Casimir bounds for Mn₁₀ as a 10-site fragment of the face-centred cubic lattice

Sites 1, 2, 3, 5, 6, 9 are Mn⁴⁺ (s = 3/2); sites 4, 7, 8, 10 are Mn³⁺ (s = 2). H = Σ J Sᵢ·Sⱼ over 20 bonds (model values, cm⁻¹):
J = 40 on 2–4, 2–7, 3–4, 3–8, 4–5, 4–6, 4–9, 5–7, 6–8, 7–9, 8–9, 9–10
J = 10 on 1–2, 1–3, 5–9, 6–9
J = 4 on 4–7, 4–8, 7–10, 8–10
Bound E₀, the lowest of its 2,560,000 energies, by splitting H into solvable pieces.

Bounds, including those in the coupled state's steps, are rounded outwards (lower ones down, upper ones up). Gaps, the slack and its shares come from the printed numbers.

If H is a sum of pieces, E₀ is at least the sum of their lowest eigenvalues. S(A) sums the spins on the sites A, so S(A)² = Σ s(s+1) + 2Σ Sᵢ·Sⱼ. Two such spins of sizes a and b, coupled to c (written a ⊗ b → c), have S(A)·S(B) = [c(c+1) − a(a+1) − b(b+1)]/2. Images are under (2 3)(5 6)(7 8).

Minimizing each bond, E₀ ≥ −4×10×(3/2)×(3/2 + 1) − 12×40×(3/2)×(2 + 1) − 4×4×2×(2 + 1) = −2406. That would need S₄·S(2,3,5…9) = −5×4.5 − 2×6 = −34.5, below its minimum −25.

A star is a site with some of its neighbours. A linear program shares the couplings among stars:
  10 S₉·S(4…8,10) ≥ −10×(3/2)×(11 + 1) = −180
  30 S₄·S(2,3,5,6) ≥ −30×2×(6 + 1) = −420
  4 S₇·S(2,4,5,10) ≥ −4×2×(7 + 1) = −64; likewise S₈·S(3,4,6,10)
  10 S₂·S(1,4,7) ≥ −10×(3/2)×(11/2 + 1) = −97.5; likewise S₃·S(1,4,8)
  26 S₇·S(2,5,9) ≥ −26×2×(9/2 + 1) = −286; likewise S₈·S(3,6,9)
  4 S₉·S(4,7,10) ≥ −4×(3/2)×(6 + 1) = −42; likewise S₉·S(4,8,10)
  10 S₅·S(4,7) ≥ −10×(3/2)×(4 + 1) = −75; likewise S₆·S(4,8)
  22 S₉·S(4,10) ≥ −22×(3/2)×(4 + 1) = −165
Pairs in several pieces get their full J: 30 + 10 = 40 on 2–4, 4–5; 26 + 10 + 4 = 40 on 2–7, 5–7, 7–9; 22 + 10 + 2×4 = 40 on 4–9, 9–10 (and pairs equivalent by symmetry). So E₀ ≥ −180 − 420 − 2×64 − 2×97.5 − 2×286 − 2×42 − 2×75 − 165 = −1894. No weights do better: ⟨Sᵢ·Sⱼ⟩ = −2.25 on 1–2, 1–3, 5–9, 6–9; −4 on 2–4, 3–4, 4–7, 4–8, 7–10, 8–10; −3.5 on 2–7, 3–8; −3 on 4–5, 4–6, 4–9, 7–9, 8–9; −4.5 on 5–7, 6–8, 9–10 obeys all such inequalities at this energy. But it makes S(4,5,7,9)² = 19.5 + 2×(−3×3 − 4 − 4.5 − 2.25) = −20, below its minimum 0.

Adding triangles and tetrahedra:
  26 S₉·S(4,7,8,10) ≥ −26×(3/2)×(8 + 1) = −351
  10 S₂·S(1,4,7) ≥ −10×(3/2)×(11/2 + 1) = −97.5; likewise S₃·S(1,4,8)
  2 S(4,5,7,9)² ≥ 0; likewise S(4,6,8,9)²
  30 S₂·S(4,7) ≥ −30×(3/2)×(4 + 1) = −225; likewise S₃·S(4,8)
  1.5 S(4,5,9)² ≥ 0; likewise S(4,6,9)²
  33 S₅·S(4,7) ≥ −33×(3/2)×(4 + 1) = −247.5; likewise S₆·S(4,8)
  1.5 S(5,7,9)² ≥ 0; likewise S(6,8,9)²
  2 S(7,9,10)² ≥ 2×(1/2)×(3/2) = 1.5; likewise S(8,9,10)²
  3 S₉·S(7,10) ≥ −3×(3/2)×(4 + 1) = −22.5; likewise S₉·S(8,10)
Pairs in several pieces get their full J: 30 + 10 = 40 on 2–4, 2–7; 33 + 4 + 3 = 40 on 4–5, 5–7; 26 + 2×4 + 2×3 = 40 on 4–9, 7–9, 9–10; 4 + 2×3 = 10 on 5–9 (and pairs equivalent by symmetry). Subtract the squares' s(s+1) terms, 24×3.75 + 22×6 = 222. So E₀ ≥ −351 − 2×97.5 − 2×225 − 2×247.5 + 2×1.5 − 2×22.5 − 222 = −1755. Bicliques such as S(4,9)·S(5,6,7,8) gain nothing.

Any state's mean energy bounds E₀ from above. A collinear state with 2, 3, 5, 6, 9 down frustrates 4–7, 4–8, 5–9, 6–9, 7–10, 8–10 and gives −12×120 − 2×22.5 + 4×16 + 2×22.5 = −1376. In a coupled state Sᵢ acts as gᵢS(A) (projection theorem), with g = 1 at first. Joining A to B adds the energy K times the product S(A)·S(B), where K = Σ J gᵢgⱼ over the bonds between them:
  Align S(1,4,7,10) to 15/2: g = 1/5 for s = 3/2 and 4/15 for s = 2, inner bonds 2×4×4 = 32.
  Align S(2,5) to 3: g = 1/2.
  Align S(3,6,9) to 9/2: g = 1/3, inner bonds 10×2.25 = 22.5.
  S(1,4,7,10) with S(2,5), 15/2 ⊗ 3 → 9/2: product (24.75 − 63.75 − 12)/2 = −25.5, K = 10×(1/5)×(1/2) + 4×40×(4/15)×(1/2) = 67/3, energy −569.5; g scales by (63.75 − 25.5)/24.75 = 17/11 and −6/11.
  S(1,2,4,5,7,10) with S₈, 9/2 ⊗ 2 → 13/2: product (48.75 − 24.75 − 6)/2 = 9, K = 2×4×(68/165) = 544/165, energy 1632/55; g scales by (24.75 + 9)/48.75 = 9/13 and 4/13.
  S(1,2,4,5,7,8,10) with S(3,6,9), 13/2 ⊗ 9/2 → 2: product (6 − 48.75 − 24.75)/2 = −33.75, K = 10×(153/715)×(1/3) + 5×40×(204/715)×(1/3) + 10×(−27/143)×(1/3) + 3×40×(4/13)×(1/3) = 4492/143, energy < −1060.174.
So E₀ ≤ 32 + 22.5 − 569.5 + 1632/55 − 1060.174 < −1545.5, with S = 2.

method | certified E₀ | relative gap to −1597.3
20 bonds | ≥ −2406.0 | 51%
+ 250 stars | ≥ −1894.0 | 19%
+ 14 triangles and tetrahedra | ≥ −1755.0 | 9.9%
+ 32 bicliques | ≥ −1755.0 | 9.9%
+ mixtures of S(A)², S(B)², S(A)·S(B) (0.7 s) | ≥ −1676.1 | 4.9%
SDP, ⟨O†O⟩ ≥ 0 for O linear in the spins (27 moments, <0.1 s) | ≥ −2180.9 | 37%
SDP, O quadratic (576 moments, 0.3 s) | ≥ −1601.0 | 0.23%
collinear | ≤ −1376.0 | 14%
coupled | ≤ −1545.5 | 3.2%
matrix-product state (80 multiplets kept, S = 2, 1 s) | ≤ −1597.3 | 0

Uncertified ⟨Sᵢ·Sⱼ⟩, averaged over images, in the matrix-product state (coupled state in brackets): −2.32 (−2.48) on 1–2, −3.35 (−3.30) on 2–4, −3.67 (−3.43) on 2–7, −3.38 (−3.30) on 4–5, 3.86 (3.85) on 4–7, −3.13 (−3.21) on 4–9, −3.76 (−3.43) on 5–7, 2.13 (2.19) on 5–9, −3.20 (−3.34) on 7–9, 3.58 (3.85) on 7–10, −3.50 (−3.21) on 9–10. The last split's slack, −1597.3 + 1755 = 157.7, divides among its pieces by how far their means in that state (from unrounded correlations) exceed their minima:
piece | mean | minimum | share with images
2 S(7,9,10)² | 19 | 1.5 | 22%
30 S₂·S(4,7) | −210.4 | −225 | 19%
33 S₅·S(4,7) | −235.6 | −247.5 | 15%
2 S(4,5,7,9)² | 9.1 | 0 | 12%
1.5 S(4,5,9)² | 7.1 | 0 | 9%
26 S₉·S(4,7,8,10) | −338.6 | −351 | 8%
1.5 S(5,7,9)² | 5.8 | 0 | 7%
10 S₂·S(1,4,7) | −93.3 | −97.5 | 5%
3 S₉·S(7,10) | −20.1 | −22.5 | 3%